A strict-correlation bound on the ground state of two electrons hopping on 6 sites in a row

A finite lattice model has two spin-½ electrons, at most two per site. The sites are at A 0, B 1, C 2, D 3, E 4, F 5. The screened pair energy 200 exp(−r/3)/r is rounded to w = 143, 51, 25, 13, 8 at distances r = 1, 2, 3, 4, 5. A pair on one site has w = 290. With n_i counting the particles on site i, the Hamiltonian is Ĥ = T + W, where W is the total repulsion and T hops with amplitude −t = −15 along the bonds AB, BC, CD, DE, EF. E₀ is its lowest eigenvalue.

Bounds are rounded outwards (lower ones down, upper ones up). Gaps come from the printed numbers.

The pair energies are
    A   B   C   D   E   F
A 290 143  51  25  13   8
B     290 143  51  25  13
C         290 143  51  25
D             290 143  51
E                 290 143
F                     290

Upper bounds. Without hopping, the best configuration (list of occupied sites) is AF, with repulsion 8, so E₀ ≤ 8. A trial vector from diagonalizing 36 states of least |S_z| gives E₀ ≤ −21.43, with ⟨n⟩ = A 0.52, B 0.41, C 0.07, D 0.07, E 0.41, F 0.52. Gaps are relative to the 29.43 that hopping gains.

Lower bounds. For any potential u, Ĥ = (T + Σ u_i n_i) + (W − Σ u_i n_i). The first part describes free fermions, and is at least the sum of its lowest filled levels, which are rounded down here. The second is classical, and is at least its minimum over the 21 configurations.
1. Take u = 0. The filled levels sum to −2·27.03 = −54.06. The classical minimum is 8, at AF. So E₀ ≥ −46.06 (gap 84%).
2. Take the mean field of the trial occupations, Σ_{j≠i} w_ij ⟨n_j⟩ + 145⟨n_i⟩, rounded and shifted: u = (10, 25, 0, 0, 25, 10). The filled levels sum to −2·20.84 = −41.68. The classical minimum is 25 − 50 = −25, at BE. So E₀ ≥ −66.68 (gap 154%).
3. Maximize over u, which is Kohn–Sham theory with the strictly correlated functional, and round: u = (0, 12, 24, 24, 12, 0). The filled levels sum to −2·13.95 = −27.90. The classical minimum is 25 − 24 = 1, at AD (tied with AE, BE, BF and CF). So E₀ ≥ −26.90 (gap 19%).

Before u is rounded, mixtures of the free ground states and of the classical minima share one density, A 0.45, B 0.39, C 0.17, D 0.17, E 0.39, F 0.45 (uncertified; rounding makes them total 2.02). The determinant of the filled levels is itself a trial state, with energy at most 59.4, which is worse than not hopping at all. The gap of 5.47 has two sources: the trial vector lies 3.00 above step 3's sum of levels and 2.47 above its classical minimum. Eight of the vector's likeliest configurations are
configuration | repulsion W | Σu | W − Σu above its minimum | probability
AF | 8 | 0 | 7 | 0.241
AE | 13 | 12 | 0 | 0.232
BF | 13 | 12 | 0 | 0.232
BE | 25 | 24 | 0 | 0.159
AD | 25 | 24 | 0 | 0.046
CF | 25 | 24 | 0 | 0.046
BD | 51 | 36 | 14 | 0.019
CE | 51 | 36 | 14 | 0.019

Changing the hopping, with u optimized anew and each gap relative to that hopping's gain:
t | E₀ ≥, with u = 0 | E₀ ≥, best u | E₀ ≤ | gap
3 | −2.9 | 4.967 | 5.189 | 7.9%
8 | −20.9 | −6.92 | −4.62 | 18%
15 | −46.1 | −26.90 | −21.43 | 19%
30 | −100.2 | −76.17 | −61.75 | 21%
80 | −280.4 | −247.19 | −212.20 | 16%
300 | −1073.2 | −1035.09 | −967.37 | 6.9%